Positive kernels for the spin-½ chain with Heisenberg couplings (2/3)^(r − 1)

Each site n ∈ ℤ has a spin Sₙ of length ½ (ħ = 1), and

H = Σₙ Σᵣ J(r) Sₙ·Sₙ₊ᵣ,

with J(r) = (2/3)^(r − 1) for every r ≥ 1. Bound the ground-state energy per site, e, with no cut-off on the range.

Bounds are rounded outwards (lower ones down, upper ones up), and each term of a lower bound, such as the self-energy, is rounded down. Gaps and percentages come from the printed numbers.

For a block of ℓ adjacent spins with total spin T, let Q(ℓ) = T² ≥ 0. Summed over positions, it holds each pair at distance r < ℓ with weight 2(ℓ − r), and each Sₙ² with weight ℓ. Since J = 1, 2/3, 4/9, 8/27, 16/81, 32/243, … is convex, the numbers a(ℓ) = [J(ℓ − 1) − 2J(ℓ) + J(ℓ + 1)]/2 are positive: a(4) = 2/81, a(5) = 4/243, a(6) = 8/729, a(7) = 16/2187, …. Per site, the sum of a(ℓ)Q(ℓ) over ℓ ≥ 4 is ½G(0) Sₙ² + Σᵣ G(r) Sₙ·Sₙ₊ᵣ, where G equals J for r ≥ 3 and continues inwards along a straight line, G(2) = 16/27, G(1) = 20/27 and G(0) = 8/9. G is called a positive kernel because this operator is nonnegative. Odd blocks have half-integer spin and Q ≥ 3/4, so it is even at least (3/4)[a(5) + a(7) + …] ≥ 0.0222.

Taking that operator out of H leaves J − G = 7/27 at r = 1 and 2/27 at r = 2, and the self-energy −(4/9) Sₙ² = −1/3. Apart from that constant, this is the sum of the translates of

K = (7/54) (S₁·S₂ + S₂·S₃) + (2/27) S₁·S₃,

and so at least K's lowest level per site. The sectors of K begin at −1/9 for total spin ½ (2 multiplets) and 1/12 for 3/2 (1). So e ≥ −0.1112 − 0.3334 + 0.0222 = −0.4224.

A matrix-product state of bond dimension 24, with blocks of over 49 spins bounded piecewise by Cauchy–Schwarz, gives e ≤ −0.3778. It has ⟨Q(4)⟩ = 0.74, ⟨Q(5)⟩ = 0.78, ⟨Q(6)⟩ = 0.76, ⟨Q(7)⟩ = 0.78 and ⟨Q(12)⟩ = 0.78. Its Σ a(ℓ)[⟨Q(ℓ)⟩ − min Q(ℓ)] over 4 ≤ ℓ ≤ 49 is 0.0342, which is 77% of the gap from −0.3778 down to −0.4224.

Using only blocks with ℓ ≥ 6 gives G(0), …, G(4) ≈ 0.5267, 0.4609, 0.3951, 0.3292, 0.2634, so J − G ≈ 0.5391, 0.2716, 0.1152, 0.0329. Sharing each remaining term unevenly among its copies on five spins gives

K = 0.12 S₁·S₂ + 0.14955 S₂·S₃ + 0.14955 S₃·S₄ + 0.12 S₄·S₅ + 0.1 S₁·S₃ + 0.0716 S₂·S₄ + 0.1 S₃·S₅ + 0.0576 S₁·S₄ + 0.0576 S₂·S₅ + 0.0329 S₁·S₅.

The sectors of K begin at −0.2159 for total spin ½, −0.082 for 3/2 and 0.2397 for 5/2. So e ≥ −0.2159 − 0.1976 (self-energy) + 0.0098 (odd blocks) − 0.0001 (rounding of the couplings) = −0.4038.

Below, couplings that fit in a cluster are bounded by minimizing over density matrices with equal left and right marginals. The longer ones are each set to their least value, −0.75 J(r), or absorbed in a kernel that equals J at those distances. It is the straight line, or an optimized one that may hold any squares of weighted sums of 25 adjacent spins and reweight the odd blocks. A gap is the distance to −0.3778 as a fraction of |e| ≈ 0.3778.

spins | ΣJ beyond the cluster | bond by bond | gap | straight line | gap | optimized | gap | its time
3 | 1.3 | −1.50001 | 297% | −0.4223 | 12% | −0.416 | 10% | 0.1 s
4 | 0.89 | −1.223 | 224% | −0.4223 | 12% | −0.416 | 10% | 0.1 s
5 | 0.59 | −0.854 | 126% | −0.4036 | 6.8% | −0.400 | 5.9% | 0.1 s
6 | 0.40 | −0.760 | 101% | −0.4036 | 6.8% | −0.400 | 5.9% | 0.2 s
7 | 0.26 | −0.581 | 54% | −0.393 | 4.0% | −0.391 | 3.5% | 0.4 s
8 | 0.18 | −0.551 | 46% | −0.393 | 4.0% | −0.391 | 3.5% | 0.3 s
9 | 0.12 | −0.469 | 24% | −0.3866 | 2.3% | −0.3855 | 2.0% | 0.8 s
10 | 0.078 | −0.457 | 21% | −0.3866 | 2.3% | −0.3855 | 2.0% | 5 s

Altogether −0.3855 ≤ e ≤ −0.3778. The lower bound comes from the table's optimized entry for ten spins, by a separate certificate that is not printed. On ten spins the optimized kernel leaves a gap of 0.0077, 10 times smaller than the 0.0792 from bounding far bonds one by one. The kernels there, and the uncertified means of Sₙ·Sₙ₊ᵣ, are:

r | J | straight-line G | optimized G | mean with the optimized G | in the trial state
0 | – | 0.113 | 0.146 | – | –
1 | 1.0 | 0.104 | 0.141 | −0.441 | −0.414
2 | 0.67 | 0.095 | 0.134 | 0.144 | 0.085
3 | 0.44 | 0.087 | 0.123 | −0.121 | −0.061
4 | 0.30 | 0.078 | 0.110 | 0.091 | 0.034
5 | 0.20 | 0.069 | 0.095 | −0.095 | −0.027
6 | 0.13 | 0.061 | 0.080 | 0.091 | 0.018
7 | 0.088 | 0.052 | 0.065 | −0.121 | −0.014
8 | 0.059 | 0.043 | 0.050 | 0.144 | 0.010
9 | 0.039 | 0.035 | 0.038 | −0.441 | −0.008